Testing the largest local energy for a cosh-type well in two-dimensional hyperbolic space

(a) A particle in two-dimensional hyperbolic space of curvature −1 has H = −∇² + V with V = (1/4) cosh⁴r + (1/4) cosh²r − 20 sech²r (ħ²/2m = 1), where r is the distance from a fixed point. E₀ is its lowest energy. The ground state has no node, so work among radial states. Here ∇²ψ = ψ″ + ψ′ coth r, with weight sinh r. Put y = sech²r ∈ (0, 1], so that y′ = −2y tanh r, tanh²r = 1 − y and V = 1/(4y²) + 1/(4y) − 20y. Let φ > 0 have −φ′/φ = W, where W = (−1/y − 1/2) tanh r. Prove or refute the claim E₀ ≤ sup Hφ/φ.
(b) As in (a), with V = (1/4) cosh⁴r + cosh²r − 20 sech²r (which becomes 1/(4y²) + 1/y − 20y).
(c) As in (a), with V = (1/4) cosh⁴r + 2 cosh²r − 20 sech²r (which becomes 1/(4y²) + 2/y − 20y).

Bounds are rounded outwards (lower ones down, upper ones up). Gaps and percentages come from the rounded numbers as printed.

(a) The local energy is U = Hφ/φ = V + div W − W², where div W = W′ + W coth r. Here
  div W = −3/y + 1/2 − y/2 and W² = 1/y² − 3/4 − y/4
  U = −3/(4y²) − 11/(4y) + 5/4 − 81y/4
  y²(−86/5 − U) = 3/4 + 11y/4 − 369y²/20 + 81y³/4 = (81/4)y(y − 1/2)² + (9/5)(y − 185/288)² + 67/9216 ≥ 0
so sup U ≤ −86/5 = −17.2. That would bound E₀ if φ were a trial state, but it is not normalizable.

The other half of Barta's inequality, E₀ ≥ inf U, holds for any other W too, and needs no decay. With W = a tanh r, U = 1/(4y²) + 1/(4y) + a − a² + (a² + a − 20)y, and inf U is largest near a = 4.16. For W = (17/4) tanh r,
  div W = 17/4 + 17y/4 and W² = 289/16 − 289y/16
  U = 1/(4y²) + 1/(4y) − 221/16 + 37y/16
  y²(U + 91/8) = 1/4 + y/4 − 39y²/16 + 37y³/16 = (y − 2/3)²(53/96 + 37y/16) + (3/32)(y − 2/9)² ≥ 0
so E₀ ≥ −91/8 > −11.38. That exceeds −86/5, so the claim is false.

Upper bound. The state ψ = (sech r)^a has ⟨yⁿ⁺¹⟩/⟨yⁿ⟩ = (2a + 2n − 1)/(2a + 2n + 1), and kinetic energy 2a²/(2a + 1). So ⟨H⟩ = 2a²/(2a + 1) + (2a − 1)/(4(2a − 5)) + (2a − 1)/(4(2a − 3)) − 20(2a − 1)/(2a + 1), which has a minimum near a = 4.42, and a = 4 gives E₀ ≤ 32/9 + 7/12 + 7/20 − 140/9 = −166/15 < −11.06.

So −11.38 ≤ E₀ ≤ −11.06, a gap of 3.8% of the zero-point energy (8.37). Numerically (uncertified) E₀ ≈ −11.133. On the same scale the lower bound misses it by 3.0%, and the upper by 0.87%.

(b) Here
  div W = −3/y + 1/2 − y/2 and W² = 1/y² − 3/4 − y/4
  U = −3/(4y²) − 2/y + 5/4 − 81y/4
  y²(−95/6 − U) = 3/4 + 2y − 205y²/12 + 81y³/4 = (y − 1/2)²(93/32 + 81y/4) + (25/96)(y − 3/10)² ≥ 0
so sup U ≤ −95/6 < −15.833. That would bound E₀ if φ were a trial state, but it is not normalizable.

With W = a tanh r, U = 1/(4y²) + 1/y + a − a² + (a² + a − 20)y, and inf U is largest near a = 4.28. For W = (13/3) tanh r,
  div W = 13/3 + 13y/3 and W² = 169/9 − 169y/9
  U = 1/(4y²) + 1/y − 130/9 + 28y/9
  y²(U + 83/8) = 1/4 + y − 293y²/72 + 28y³/9 = (y − 3/4)²(10/27 + 28y/9) + (49/216)(y − 3/7)² ≥ 0
so E₀ ≥ −83/8 = −10.375. That exceeds −95/6, so the claim is false.

Upper bound. The state ψ = (sech r)^a has ⟨yⁿ⁺¹⟩/⟨yⁿ⟩ = (2a + 2n − 1)/(2a + 2n + 1), and kinetic energy 2a²/(2a + 1). So ⟨H⟩ = 2a²/(2a + 1) + (2a − 1)/(4(2a − 5)) + (2a − 1)/(2a − 3) − 20(2a − 1)/(2a + 1), which has a minimum near a = 4.59, and a = 5 gives E₀ ≤ 50/11 + 9/20 + 9/7 − 180/11 = −15527/1540 < −10.082.

So −10.375 ≤ E₀ ≤ −10.082, a gap of 3.4% of the zero-point energy (8.61). Numerically (uncertified) E₀ ≈ −10.1355. On the same scale the lower bound misses it by 2.8%, and the upper by 0.62%.

(c) Here
  div W = −3/y + 1/2 − y/2 and W² = 1/y² − 3/4 − y/4
  U = −3/(4y²) − 1/y + 5/4 − 81y/4
  y²(−68/5 − U) = 3/4 + y − 297y²/20 + 81y³/4 = (y − 9/20)²(27/8 + 81y/4) + (213/3200 − 101y/1600) ≥ 0
so sup U ≤ −68/5 = −13.6. That would bound E₀ if φ were a trial state, but it is not normalizable.

With W = a tanh r, U = 1/(4y²) + 2/y + a − a² + (a² + a − 20)y, and inf U is largest near a = 4.44. For W = (9/2) tanh r,
  div W = 9/2 + 9y/2 and W² = 81/4 − 81y/4
  U = 1/(4y²) + 2/y − 63/4 + 19y/4
  y²(U + 109/12) = 1/4 + 2y − 20y²/3 + 19y³/4 = (y − 3/4)²(85/192 + 19y/4) + (1/64)(y − 1/4)² ≥ 0
so E₀ ≥ −109/12 > −9.084. That exceeds −68/5, so the claim is false.

Upper bound. The state ψ = (sech r)^a has ⟨yⁿ⁺¹⟩/⟨yⁿ⟩ = (2a + 2n − 1)/(2a + 2n + 1), and kinetic energy 2a²/(2a + 1). So ⟨H⟩ = 2a²/(2a + 1) + (2a − 1)/(4(2a − 5)) + 2(2a − 1)/(2a − 3) − 20(2a − 1)/(2a + 1), which has a minimum near a = 4.80, and a = 5 gives E₀ ≤ 50/11 + 9/20 + 18/7 − 180/11 = −13547/1540 < −8.796.

So −9.084 ≤ E₀ ≤ −8.796, a gap of 3.2% of the zero-point energy (8.93). Numerically (uncertified) E₀ ≈ −8.8247. On the same scale the lower bound misses it by 2.9%, and the upper by 0.32%.